Glauber dynamics of the hard-core gas on the honeycomb lattice

Every site of the honeycomb lattice (each site has 3 neighbours) has a particle (●) or none (○). A configuration's weight has a factor 0 per bond with both ends occupied and 2 per particle. At rate 1 each site is redrawn given the rest. Bound the generator's least nonzero decay rate Δ, for all large periodic systems whose sides are multiples of 6 cells.

All bounds and ranges are rounded outwards (lower limits down, upper ones up).

Dobrushin's bound. A one-site difference between two coupled copies heals at rate 1. It spreads to a neighbour no faster than its influence, the total variation by which it changes that neighbour's law. So Δ ≥ 1 − Σ influence. Throughout, outside neighbours are treated as independent, even if shared or adjacent, which only adds cases. A site's law, as one neighbour (the partner) changes, with one row for each value of its odds:
other neighbours | odds ●:○ without the partner | P(●) if the partner is ●, ○ | influence
●● | 0:1 | 0, 0 | 0
○○ | 2:1 | 0, 2/3 | 2/3
Here 1 − (3·2/3) is −1, so it fails.

Pairs. Minus the generator is a sum H of projectors hₓ = 1 − (conditional average over site x), which commute unless adjacent, so H² ≥ H + Σ{h,h′} over bonds. Also {h,h′} ≥ −c(h + h′), with c the two sites' maximal correlation given the rest. The largest distinct values:
their odds without each other | joint weights | c²
2:1, 2:1 | [[0,2], [2,1]] | 4²/(2·3·2·3) = 4/9
So the largest c equals the largest influence, and this gains nothing on Dobrushin.

Clusters. A semidefinite program shares the products in H² among the bonds and the connected sets of k sites, so that each set's Σb{h,h′} + Σah is ≥ 0 for every boundary. Then Δ ≥ 1 − Σa, summed over the sets that contain a site.
k | shapes | boundary cases | Δ ≥ (each a constant) | Δ ≥ (each a depends on the neighbours) | unknowns in the latter | seconds
2 | 1 | 2 | fails (≈ −1.0) | fails (≈ −1.0) | 1 | 0.01
3 | 1 | 7 | fails (≈ −0.41) | fails (≈ −0.41) | 5 | 0.02
4 | 2 | 15 | fails (≈ −0.15) | fails (≈ −0.15) | 11 | 0.03
5 | 2 | 33 | fails (≈ −0.11) | fails (≈ −0.11) | 21 | 0.08

Upper bound. Δ ≤ ⟨H²⟩/⟨H⟩ for any test function. Take Σεₓuₓ, with u = 1, 0 on ●, ○ and ε alternating in sign. With dₓ = hₓuₓ, the ratio is 1 + 2Σ_bonds Re(ε*ε′)⟨dd′⟩/Σ_sites |ε|²⟨d²⟩. Each average lies between its extremes over all boundary conditions of a surrounding patch:
patch | ⟨d²⟩ | ⟨dd′⟩ | Δ ≤
6 sites (0.01 s) | 0.022 to 0.207 | 0.0037 to 0.0889 | 0.947
10 sites (0.01 s) | 0.022 to 0.175 | 0.0037 to 0.0785 | 0.937
14 sites (0.02 s) | 0.025 to 0.175 | 0.0037 to 0.039 | 0.937
20 sites (0.3 s) | 0.051 to 0.175 | 0.007 to 0.039 | 0.880
Per cell, the last is 1 + (−6·0.007)/(2·0.175). So Δ ≤ 0.880, and none of these lower bounds is positive.